A local energy with a node for a quartic single well

(a) A particle on the line has H = −d²/dx² + V with V = x⁴/4 + x³/4 (ħ²/2m = 1). E₀ < E₁ < … are its levels. Bound the excited level E₁.
(b) As in (a), with V = x⁴/4 + x³/2.
(c) As in (a), with V = x⁴/4 + x³.

Bounds are rounded outwards (lower ones down, upper ones up). Gaps and percentages come from the rounded numbers as printed.

(a) Let ξ = P exp(−∫W dx) have one node. States that vanish at ξ's node form a subspace of codimension one, on which Barta's argument works on each side, so E₁ ≥ inf U with U = Hξ/ξ = V + W′ − W² + (2WP′ − P″)/P. W is chosen to cancel the pole, and primes mean d/dx.

Take P = x + 3/10 and W = 4x/5 + 6/25. Then
  2WP′ − P″ = 8x/5 + 12/25 = (8/5)(x + 3/10)
  V + W′ − W² = x⁴/4 + x³/4 − 16x²/25 − 48x/125 + 464/625
  U = x⁴/4 + x³/4 − 16x²/25 − 48x/125 + 1464/625
  U − 7/4 = (1/4)(x² + x/2 − 3/2)² + (19/400)(x − 9/95)² + 14/475 ≥ 0
so E₁ ≥ 7/4 = 1.75.

Upper bound. The eigenvalues of H on any two-dimensional subspace, its Ritz values, lie above E₀ and E₁ in turn. Take φ = e^(−(x + 1/4)²/2) and the orthogonal χ = (x + 1/4)φ. Matrix elements are taken as (g, Hh) = ∫(g′h′ + Vgh). Averaging over the normalized φ², x is Gaussian with mean −1/4 and variance 1/2, so ⟨x⟩ = −1/4, ⟨x²⟩ = 9/16, ⟨x³⟩ = −25/64, ⟨x⁴⟩ = 241/256, ⟨x⁵⟩ = −1041/1024 and ⟨x⁶⟩ = 10681/4096. Then
  (φ, Hφ) = ⟨x⁴/4 + x³/4 + x² + x/2 + 1/16⟩ = 241/1024 − 25/256 + 9/16 − 1/8 + 1/16 = 653/1024
  (φ, Hχ) = ⟨x⁵/4 + 5x⁴/16 + 17x³/16 + 3x²/4 − 13x/16 − 15/64⟩ = −1041/4096 + 1205/4096 − 425/1024 + 27/64 + 13/64 − 15/64 = 1/64
  (χ, Hχ) = ⟨x⁶/4 + 3x⁵/8 + 73x⁴/64 + 65x³/64 − 13x²/8 − 15x/16 + 225/256⟩ = 10681/16384 − 3123/8192 + 17593/16384 − 1625/4096 − 117/128 + 15/64 + 225/256 = 2349/2048
  ‖χ‖² = ⟨x² + x/2 + 1/16⟩ = 9/16 − 1/8 + 1/16 = 1/2
The Ritz values solve (E − 653/1024)(E − 2349/1024) = 1/2048, so E₀ ≤ 1501/1024 − √((53/64)² + 1/2048) < 0.638 and E₁ ≤ 1501/1024 + √((53/64)² + 1/2048) < 2.295.

So 1.750 ≤ E₁ ≤ 2.295, a gap of 33% of the spacing E₁ − E₀ (1.64). Numerically (uncertified) E₁ ≈ 2.2544. On the same scale the lower bound misses it by 31%, and the upper by 2.5%.

(b) Take P = x + 3/4 and W = 3x/4 + 9/16. Then
  2WP′ − P″ = 3x/2 + 9/8 = (3/2)(x + 3/4)
  V + W′ − W² = x⁴/4 + x³/2 − 9x²/16 − 27x/32 + 111/256
  U = x⁴/4 + x³/2 − 9x²/16 − 27x/32 + 495/256
  U − 6/5 = x⁴/4 + x³/2 − 9x²/16 − 27x/32 + 939/1280 = (1/4)(x² + x − 5/3)² + (1/48)(x − 1/4)² + 109/2880 ≥ 0
so E₁ ≥ 6/5 = 1.2.

Upper bound. Take φ = e^(−(x + 1/2)²/2) and the orthogonal χ = (x + 1/2)φ. Averaging over the normalized φ², x is Gaussian with mean −1/2 and variance 1/2, so ⟨x⟩ = −1/2, ⟨x²⟩ = 3/4, ⟨x³⟩ = −7/8, ⟨x⁴⟩ = 25/16, ⟨x⁵⟩ = −81/32 and ⟨x⁶⟩ = 331/64. Then
  (φ, Hφ) = ⟨x⁴/4 + x³/2 + x² + x + 1/4⟩ = 25/64 − 7/16 + 3/4 − 1/2 + 1/4 = 29/64
  (φ, Hχ) = ⟨x⁵/4 + 5x⁴/8 + 5x³/4 + 3x²/2 − x/4 − 3/8⟩ = −81/128 + 125/128 − 35/32 + 9/8 + 1/8 − 3/8 = 1/8
  (χ, Hχ) = ⟨x⁶/4 + 3x⁵/4 + 25x⁴/16 + 17x³/8 − x²/2 − 3x/2 + 9/16⟩ = 331/256 − 243/128 + 625/256 − 119/64 − 3/8 + 3/4 + 9/16 = 117/128
  ‖χ‖² = ⟨x² + x + 1/4⟩ = 3/4 − 1/2 + 1/4 = 1/2
The Ritz values solve (E − 29/64)(E − 117/64) = 1/32, so E₀ ≤ 73/64 − √((11/16)² + 1/32) = 73/64 − √129/16 < 0.431 and E₁ ≤ 73/64 + √((11/16)² + 1/32) = 73/64 + √129/16 < 1.851.

So 1.200 ≤ E₁ ≤ 1.851, a gap of 46% of the spacing E₁ − E₀ (1.43). Numerically (uncertified) E₁ ≈ 1.7783. On the same scale the lower bound misses it by 40%, and the upper by 5.1%.

(c) Take P = x + 8/3 and W = 16/9 − x²/4. Then
  2WP′ − P″ = 32/9 − x²/2 = (4/3 − x/2)(x + 8/3)
  V + W′ − W² = 3x⁴/16 + x³ + 8x²/9 − x/2 − 256/81
  U = 3x⁴/16 + x³ + 8x²/9 − x − 148/81
  U + 8/3 = 3x⁴/16 + x³ + 8x²/9 − x + 68/81 = (3/16)(x² + 8x/3 − 4/3)² + (1/18)(x + 3)² + 1/162 ≥ 0
so E₁ ≥ −8/3 > −2.67.

Upper bound. Take φ = e^(−3(x + 5/2)²/4) and the orthogonal χ = (x + 5/2)φ. Averaging over the normalized φ², x is Gaussian with mean −5/2 and variance 1/3, so ⟨x⟩ = −5/2, ⟨x²⟩ = 79/12, ⟨x³⟩ = −145/8, ⟨x⁴⟩ = 2491/48, ⟨x⁵⟩ = −4925/32 and ⟨x⁶⟩ = 271445/576. Then
  (φ, Hφ) = ⟨x⁴/4 + x³ + 9x²/4 + 45x/4 + 225/16⟩ = 2491/192 − 145/8 + 237/16 − 225/8 + 225/16 = −845/192
  (φ, Hχ) = ⟨x⁵/4 + 13x⁴/8 + 19x³/4 + 135x²/8 + 651x/16 + 1005/32⟩ = −4925/128 + 32383/384 − 2755/32 + 3555/32 − 3255/32 + 1005/32 = 13/24
  (χ, Hχ) = ⟨x⁶/4 + 9x⁵/4 + 141x⁴/16 + 115x³/4 + 651x²/8 + 1005x/8 + 4489/64⟩ = 271445/2304 − 44325/128 + 117077/256 − 16675/32 + 17143/32 − 5025/16 + 4489/64 = −253/576
  ‖χ‖² = ⟨x² + 5x + 25/4⟩ = 79/12 − 25/2 + 25/4 = 1/3
The Ritz values solve (E + 845/192)(E + 253/192) = 169/192, so E₀ ≤ −183/64 − √((37/24)² + 169/192) < −4.66 and E₁ ≤ −183/64 + √((37/24)² + 169/192) = √469/12 − 183/64 < −1.05.

So −2.67 ≤ E₁ ≤ −1.05, a gap of 47% of the spacing E₁ − E₀ (3.48). Numerically (uncertified) E₁ ≈ −1.252. On the same scale the lower bound misses it by 41%, and the upper by 5.8%.